Lehmann's bounds on three ¹Σ⁺ levels of BH₂⁵⁺ (line, R = 0.6 bohr)

Two electrons move in the continuum around fixed nuclei: B, H(1) and H(2) lie on a line in that order, with spacing R, where R = 0.6. In atomic units Ĥ = h₁ + h₂ + 1/r₁₂, with h = −∇²/2 − 5/r_B − 1/r_H(1) − 1/r_H(2). Energies omit the nuclear repulsion, 1/0.6 + 5/0.6 + 5/1.2 ≈ 14.167. The point group is C∞v, of whose rotations about the z axis only multiples of 45° are used to sort the states. In the sector ¹Σ⁺ (totally symmetric), the levels are E₀ ≤ E₁ ≤ …, with each multiplet counted once. Enclose the lowest few together.

Energy bounds are rounded outwards (lower ones and ρ down, upper ones up), and certified gaps are rounded up. Heights above E₀ and their percentages come from the printed bounds.

The states of h below −1.21 are counted by the eigenvalues above 1 of its Birman–Schwinger kernel. Expanding that in 1950 Sturmians, with a bound on the rest, shows that eigenvalue number 31 is at most 0.94, so there are only 30: 10×σ + 6×π + 3×δ + φ. Gaussian orbitals |i⟩ approximate those, and 6×σ + 3×π + δ more allow for correlation. Bounds on their residuals prove h ≥ Σ eᵢ|i⟩⟨i| − 1.21(1 − P), where P projects on all 44. These are the main ones used below, with their radius about the centre of charge, their mean inverse distance from each kind of centre (which shows where they sit) and their e:

orbital | √⟨r²⟩ | ⟨1/r_B⟩ | ⟨1/r_H(1)⟩ | ⟨1/r_H(2)⟩ | e
1σ | 0.417 | 4.99 | 1.73 | 0.85 | −15.030
2σ | 0.821 | 1.49 | 2.16 | 1.61 | −6.360
3σ | 1.24 | 1.35 | 0.87 | 0.60 | −4.506
4σ | 1.5 | 0.93 | 1.01 | 1.30 | −3.173
5σ | 1.9 | 0.71 | 0.84 | 0.70 | −2.732
6σ | 2.5 | 0.64 | 0.49 | 0.38 | −2.189
7σ | 3.0 | 0.48 | 0.51 | 0.61 | −1.695

Without repulsion a configuration has its bare energy, the sum of its e. A state with an electron outside P is only known to lie above −15.030 − 1.21 = −16.240, a ceiling on every bound from these orbitals. Bazley's projection restores part of the repulsion: by Cauchy–Schwarz, 1/r₁₂ is at least the operator that is (Q r₁₂ Q)⁻¹ on a set Q of configurations and 0 elsewhere, so that replacement lowers every level.

Alone in Q, a configuration is lifted by 1/⟨r₁₂⟩, which is less than its true ⟨1/r₁₂⟩, while the others stay at their bare energies. The lowest few are:

sector | configuration | bare | ⟨r₁₂⟩ | bare + 1/⟨r₁₂⟩ | ⟨1/r₁₂⟩
¹Σ⁺ | (1σ)² | −15.030 − 15.030 = −30.060 | 0.4375 | −27.77 | 3.12
¹Σ⁺ | 1σ 2σ | −15.030 − 6.360 = −21.390 | 0.9034 | −20.28 | 1.51
¹Σ⁺ | 1σ 3σ | −15.030 − 4.506 = −19.536 | 1.084 | −18.61 | 1.29
¹Σ⁺ | 1σ 4σ | −15.030 − 3.173 = −18.203 | 1.511 | −17.54 | 0.930
¹Σ⁺ | 1σ 5σ | −15.030 − 2.732 = −17.762 | 1.797 | −17.21 | 0.707
¹Σ⁺ | 1σ 6σ | −15.030 − 2.189 = −17.219 | 2.283 | −16.78 | 0.621
¹Σ⁺ | 1σ 7σ | −15.030 − 1.695 = −16.725 | 2.933 | −16.38 | 0.477

That projection supplies a ρ ≤ Eₙ. Take the lowest n Ritz functions ψ of K correlated Gaussians, with upper bounds λ and residuals r = (Ĥ − λ)ψ. If their matrix of (Ĥ − x)(Ĥ − ρ) has k negative eigenvalues, then at least k levels lie between x and ρ, so Eₙ₋ₖ > x. That is Lehmann's bound. Even with half its kinetic energy, h is certified to stay above −29. So with T the electrons' kinetic energy and any s > 0, Ĥ + c ≥ (T + s)/2 for c = 58 + s/2. Dividing the product by Ĥ + c gives a weighted bound, in which (ρ + c)μ takes the place of ‖r‖² when x is near λ, for a certified μ ≥ 2⟨r|(T + s)⁻¹|r⟩. For comparison, "one by one" estimates the gap from applying that to single functions from the top down, each taking as its ρ the better of the result for the level above and Bazley's bound on it.

¹Σ⁺ has 16·17/2 (σ⊗σ) + 9·10/2 (π⊗π) + 4·5/2 (δ⊗δ) + 1·2/2 (φ⊗φ) = 192 configurations. With Q made from the lowest orbitals:

orbitals | size of Q | E₀ ≥ | E₁ ≥ | E₂ ≥ | E₃ ≥
1 | 1 | −27.775 | −21.390 | −19.536 | −18.203
2 | 3 | −27.735 | −20.251 | −19.536 | −18.203
4 | 4 | −27.728 | −20.249 | −19.536 | −18.203
5 | 7 | −27.684 | −20.244 | −18.569 | −18.203
8 | 13 | −27.671 | −20.200 | −18.566 | −17.762
13 | 22 | −27.663 | −20.184 | −18.562 | −17.490
18 | 47 | −27.648 | −20.172 | −18.526 | −17.460
30 | 83 | −27.640 | −20.167 | −18.513 | −17.460
37 | 134 | −27.563 | −20.108 | −18.454 | −17.412
44 | 192 | −27.288 | −20.035 | −18.385 | −17.362

Take n = 3, ρ = −17.362, s = 20 and c = 68. In brackets is each Ritz value's gap to its weighted lower bound, with both rounded outwards:

K | λ₀ | λ₁ | λ₂ | seconds
12 | −27.011 (2.235) | −19.758 (7.994) | −18.196 (7.409) | 0.3
24 | −27.074 (0.228) | −19.935 (1.753) | −18.318 (1.951) | 0.6
48 | −27.089 (0.040) | −19.979 (0.255) | −18.346 (0.451) | 1.6
96 | −27.0924 (0.0044) | −19.984 (0.028) | −18.350 (0.048) | 4.9
192 | −27.09270 (0.00030) | −19.9849 (0.0027) | −18.3508 (0.0057) | 17
384 | −27.092724 (0.000044) | −19.98503 (0.00043) | −18.35090 (0.00082) | 66

At K = 384, the certified gaps compare with the estimates from the matrix's diagonal alone:

level | ‖r‖²/(ρ − λ) | unweighted gap | μ(ρ + c)/(ρ − λ) | weighted gap | one by one
E₀ | 3.26/9.730724 ≈ 0.34 | 0.34 | 8.26×10⁻⁶·50.638/9.730724 ≈ 4.3×10⁻⁵ | 0.000044 | 5.6×10⁻⁵
E₁ | 3.12/2.62303 ≈ 1.2 | 1.8 | 2.18×10⁻⁵·50.638/2.62303 ≈ 0.00042 | 0.00043 | 0.00066
E₂ | 3.39/0.98890 ≈ 3.4 | 2.9 | 1.57×10⁻⁵·50.638/0.98890 ≈ 0.00080 | 0.00082 | 0.00080

level | leading configurations (uncertified) | best enclosure | height above E₀
E₀ | (1σ)² 98% | [−27.092768, −27.092724] | —
E₁ | 1σ 2σ 96% | [−19.98546, −19.98503] | [7.107264, 7.107738] (±0.0033%)
E₂ | 1σ 3σ 95% | [−18.35172, −18.35090] | [8.741004, 8.741868] (±0.0049%)